CO¹³⁺ at a bond length of 1.5, 3pπ state: a lower bound for an excited state, by cutting at its nodes

An electron moves around two fixed nuclei on the z axis: A, of charge 8, at z = −0.75, and B, of charge 6, at z = 0.75. Its distances are a from A and b from B. In atomic units, without the constant Coulomb energy between A and B,
  H = −∇²/2 + V, with V = −8/a − 6/b.
Use the prolate spheroidal coordinates λ = 2(a + b)/3 and μ = 2(a − b)/3, and let p = λ² − μ², so that λ ≥ 1, −1 ≤ μ ≤ 1 and V = 8μ/(3p) − 56λ/(3p). The eigenfunctions with angular momentum 1 about the axis can be taken to be (x + iy) times a function of λ times a function of μ. E is the energy of the one with one node in λ and no nodes in μ, named here by its united-atom limit. Numerically, E ≈ −6.45081 (computed). The task is to prove E ≥ −6.46 without a basis set.

With the factor x + iy taken out, 1.125p(H + 6.46) acts as the sum of
  L = −(λ² − 1)∂²/∂λ² − 4λ∂/∂λ + 7.2675λ² − 21λ and
  M = −(1 − μ²)∂²/∂μ² + 4μ∂/∂μ + 3μ − 7.2675μ².
Let F be L's eigenvalue with one node, and G be M's with no nodes. If −6.46 is replaced by a higher energy, F + G falls, because p > 0, and it vanishes at E. So the claim is that F + G ≥ 0. Numerically F ≈ 2.6229 and G ≈ −2.5899, so the two lower bounds can afford to lose 0.0330 between them.

To bound an eigenvalue with n nodes, cut the range at any n points. Vanishing there is n conditions, so by the min–max principle the eigenvalue is at least the lowest of the pieces' own lowest eigenvalues, for functions that vanish at the cuts. Nothing is lost if the cuts are at the true nodes. By Barta's inequality, a piece's lowest eigenvalue is at least the infimum of w = Lφ/φ, or Mφ/φ, for any smooth φ that is positive inside it. Take φ to be exp(−S) times a factor that vanishes at the cuts, with separate coefficients in S on each piece. Each round works on one variable, and first tries moving its cuts, if any are free to move. If there are none, or that wins back too little of the loss, it adds a term instead. The terms to try are drawn at random from a short list. They are judged by the total over the pieces, since moving the cuts can share out a gain. Optimized values are only computed. The losses come from the printed numbers, as does the final percentage, which is rounded up.

A hydrogen-like 3p orbital with this energy has its radial node at r ≈ 0.556. At that distance from the axis in the midplane, λ = √(1 + 16r²/9), so first cut at λ = 1.2. With only λ in S, some piece has no bound (computed), so include ln(λ) too.
On 1 ≤ λ ≤ 1.2, with φ = (1.2 − λ) exp(−αλ − β ln(λ)),
  w = −β(λ² − 1)/λ² + 4β + (4α − 21)λ + 7.2675λ² − 2β(λ² − 1)/(λ(1.2 − λ)) − 2α(λ² − 1)/(1.2 − λ) + 4λ/(1.2 − λ) − (β/λ + α)²(λ² − 1).
The best choice is α ≈ 7.42 and β ≈ −2.56, for which inf w ≈ 25.7.
On λ ≥ 1.2, with φ = (λ − 1.2) exp(−αλ − β ln(λ)),
  w = −β(λ² − 1)/λ² + 4β + (4α − 21)λ + 7.2675λ² + 2β(λ² − 1)/(λ(λ − 1.2)) + 2α(λ² − 1)/(λ − 1.2) − 4λ/(λ − 1.2) − (β/λ + α)²(λ² − 1).
The best choice is α ≈ −1.01 and β ≈ 7.76, for which inf w ≈ −9.1.

μ needs no cut.
On −1 ≤ μ ≤ 1, with φ = exp(−αμ),
  w = −α²(1 − μ²) + (3 − 4α)μ − 7.2675μ².
The best choice is α ≈ 0.750, for which inf w ≈ −7.3.

Round 1. The bounds lose 12 on F and 4.7 on G, so work on F. The lowest piece is λ ≥ 1.2. A piece's level rises as it shrinks, so adjust the cut numerically, towards equal bounds. Rounded, the new cut is at λ = 1.5256, and inf w on the pieces is 2.593 and 2.594.

Round 2. The bounds lose 0.030 on F and 4.7 on G, so work on G. The best S is about 0.75μ, for which w is −6.0, −2.2, −0.6, −1.6 and −4.9 at μ = −0.9, −0.5, 0, 0.4 and 0.8. Try another term in S:
  term | inf w
  μ⁴ | −3.84
  μ² | −2.99
  1/(2 + μ) | −4.09
  ln(2 + μ) | −3.69
Keep μ², so that S = αμ + βμ².

Round 3. The bounds lose 0.030 on F and 0.40 on G, so work on G. The best S is about 0.899μ − 0.61μ², for which w is −2.39, −2.92, −2.03, −1.79 and −2.45 at μ = −0.9, −0.5, 0, 0.4 and 0.8. Try another term in S:
  term | inf w
  ln(1 + μ²) | −2.817
  ln(2 − μ) | −2.634
  1/(2 − μ) | −2.677
  μ³ | −2.628
Keep μ³, so that S = αμ + βμ² + γμ³.

Round 4. The bounds lose 0.030 on F and 0.038 on G, so work on G. The best S is about 1.1453μ − 0.6043μ² − 0.148μ³, for which w is −2.587, −2.627, −2.520, −2.515 and −2.608 at μ = −0.9, −0.5, 0, 0.4 and 0.8. Try another term in S:
  term | inf w
  1/(2 − μ) | −2.6189
  μ⁶ | −2.6018
  1/(2 + μ) | −2.5992
  ln(2 − μ) | −2.6154
  ln(2 + μ) | −2.5985
Keep ln(2 + μ), so that S = αμ + βμ² + γμ³ + δ ln(2 + μ).

Round 5. The bounds lose 0.030 on F and 0.0086 on G, so work on F. An attempt to move the cut gains little. The piece whose bound is furthest below its own computed level is λ ≥ 1.5256, where the best S is about 2.60006λ − 0.46 ln(λ), for which w is 2.700, 2.653, 2.602, 4.074 and 15.192 at λ = 1.6, 1.9, 2.6, 4.4 and 7.8. Try another term in S:
  term | inf w on each piece
  1/(1 + λ) | 2.5998, 2.5976
  λ² | 2.5991, 2.5939
  1/λ | 2.5999, 2.6413
On the unbounded piece, λ² or λ³ would send w to −∞, so neither is ever used there, and the last entry in such a row is just the old bound.
Keep 1/λ, which has the highest total, so that S = αλ + β ln(λ) + γ/λ.

Round 6. The bounds lose 0.023 on F and 0.0086 on G, so work on F. The lowest piece is 1 ≤ λ ≤ 1.5256. A piece's level rises as it shrinks, so adjust the cut numerically, towards equal bounds. Rounded, the new cut is at λ = 1.5248, and inf w on the pieces is 2.6220 and 2.6219.

The bounds are now about 2.6219 and −2.5985, whose sum is safely positive. So it is enough to prove F ≥ 2.61 and G ≥ −2.61. On each piece, try subsets of the terms, and keep the fewest that leave room for rounding. Round their coefficients one at a time, optimizing the rest again. With these rounded coefficients, each piece's inequality is one for a polynomial on an interval, and is proved by Bernstein subdivision:
  1 ≤ λ ≤ 1.5248: φ = (1.5248 − λ) exp(−S) with S = 2.654λ − 0.67 ln(λ) − 0.2/λ gives w ≥ 2.61
  λ ≥ 1.5248: φ = (λ − 1.5248) exp(−S) with S = 2.68λ − 0.77 ln(λ) − 0.3/λ gives w ≥ 2.61
  −1 ≤ μ ≤ 1: φ = exp(−S) with S = 0.7μ − 0.51μ² − 0.23μ³ + 0.9 ln(2 + μ) gives w ≥ −2.61
Hence F + G ≥ 0, and E ≥ −6.46, which is within 0.15% of the computed E.